Hydrogen in a hard sphere with a cubic field and a magnetic field

In atomic units and without spin, H = ½(p + A)² − 1/r + 0.6(x⁴ + y⁴ + z⁴ − 3x²y² − 3y²z² − 3z²x²), with A = ½(−y, x, 0), in the continuum ball r < 2, with ψ = 0 at its wall. Enclose E, the lowest level with L_z ≡ 1 mod 4 and even parity in z. Levels are counted within that sector.

Bounds are rounded outwards (lower ones and floors down, upper ones up). Gaps come from the printed numbers.

Split off U = 0.6(x⁴ + y⁴ + z⁴ − 3x²y² − 3y²z² − 3z²x²) + 0.125(x² + y²), which is at least −6.4 in the ball. The rest, including ½L_z, separates, and local energies bound its first levels:
level | orbital (m) | at least | with U = −6.4
1 | 2p (1) | 2.076 | −4.324
2 | 4f (−3) | 3.842 | −2.558
3 | 4f (1) | 5.842 | −0.558
4 | 3p (1) | 6.769 | 0.369
5 | 6h (−3) | 8.745 | 2.345
6 | 6h (1) | 10.745 | 4.345
7 | 5f (−3) | 11.131 | 4.731
8 | 6h (5) | 12.745 | 6.345

Try f = r(2 − r)Y(1, 1), where Y(ℓ, m) are normalized spherical harmonics with Condon–Shortley signs.
  (x⁴ + y⁴ + z⁴ − 3x²y² − 3y²z² − 3z²x²)Y(1, 1) = r⁴[−(√14/21)Y(3, 1) − (√210/63)Y(3, −3) + (5√462/462)Y(5, 5) + (√55/33)Y(5, 1) + (√2310/1386)Y(5, −3)], and ⟨r⁴⟩ = 112/33.
  (x² + y²)Y(1, 1) = r²[(4/5)Y(1, 1) − (2√14/35)Y(3, 1)], and ⟨r²⟩ = 5/3.
With ⟨½p²⟩ = 21/8 and ⟨1/r⟩ = 7/8, E ≤ 2.625 − 0.875 + 0.5 + 1/6 ≤ 2.417, and the variance is 3.758. Temple's bound E ≥ ⟨H⟩ − variance/(ρ − ⟨H⟩) needs a floor ρ under level 2 but above ⟨H⟩, and −2.558 is too low.

To raise it, replace U by sU − 6.4(1 − s), so that every level rises with s. A floor ρ for one level then stays valid at larger s. There, each negative root of (H − ρ)v = μ(H − ρ)²v in a basis gives a floor ρ + 1/μ for one of the levels below (Lehmann). With 168 polynomials, and each s chosen beforehand from their Ritz values:
s | floor used | new floors, from level 1 | seconds, given the matrices
0.2 | 6.345 for level 8 | −3.024, −1.198, 0.753, 1.677, 3.558, 5.715, 6.075 | 0.01
0.5 | 5.715 for level 6 | −1.098, 0.813, 2.686, 3.645, 5.362 | 0.01
0.75 | 5.362 for level 5 | 0.486, 2.463, 4.265, 5.287 | 0.01
0.9 | 5.287 for level 4 | 1.428, 3.442, 5.199 | 0.009
1 | 5.199 for level 3 | 2.053, 4.091 | 0.009
With ρ = 4.091 as the floor for level 2, the single function f gives E ≥ 2.4167 − 3.758/1.674 ≥ 0.1. Three orthogonal functions, each normalized, do better:
function | row of H | row of H² | coefficient
r(2 − r)Y(1, 1) | 2.4167, 1.0457, −0.5037 | 9.598, 18.696, −6.390 | 15
r(2 − r)(r − 5/4)Y(1, 1) | 1.0457, 7.7082, −0.4908 | 18.696, 96.971, −11.184 | −3
r³(2 − r)Y(3, 1) | −0.5037, −0.4908, 6.9468 | −6.390, −11.184, 75.716 | 1
That mixture has ⟨H⟩ ≈ 513.7989/235 ≈ 2.1864, ⟨H²⟩ ≈ 1300.769/235 ≈ 5.535 and variance 0.755, so 1.78 ≤ E ≤ 2.19.

Lehmann's lower bound is Temple's for the best mixture. Here it and Ritz's upper bound use polynomials in r, x, y and z that vanish at the wall, and Δ ≈ 2.04 is the distance to level 2.
degree | functions | Lehmann from 4.091 | Ritz | gap/Δ | seconds, given the matrices
2 | 1 | 0.1 | 2.5 | 1.2 | 0.004
3 | 2 | 1.77 | 2.22 | 0.22 | 0.004
4 | 5 | 1.81 | 2.12 | 0.15 | 0.004
5 | 8 | 1.87 | 2.11 | 0.12 | 0.004
6 | 14 | 1.95 | 2.07 | 0.059 | 0.004
8 | 30 | 2.0474 | 2.0548 | 0.0036 | 0.004
10 | 55 | 2.0523 | 2.0538 | 7.4e-4 | 0.005
12 | 91 | 2.053657 | 2.053728 | 3.5e-5 | 0.008
15 | 168 | 2.05372164 | 2.05372261 | 4.8e-7 | 0.02
The first floor, −2.558, is below E itself.

The best function has ⟨x⁴ + y⁴ + z⁴ − 3x²y² − 3y²z² − 3z²x²⟩ ≈ −0.508 (f has 0) and ⟨x² + y²⟩ ≈ 1.12 (f has 1.33), and its largest weights are 0.9516 on Y(1, 1), 0.0369 on Y(3, −3), 0.0068 on Y(3, 1), 0.0026 on Y(5, 1) and 0.0015 on Y(5, 5) (uncertified).

Scaling the applied fields:
factor | steps in s | level 2's floor before | after | lower | upper
0.1 | 1 | 4.552 | 5.209 | 1.62603 | 1.62604
0.3 | 1 | 2.972 | 4.946 | 1.72595 | 1.72596
0.7 | 3 | −0.188 | 4.214 | 1.92106 | 1.92107
1 | 5 | −2.558 | 4.091 | 2.05372 | 2.05373
1.3 | 7 | −4.928 | 3.784 | 2.15491 | 2.15493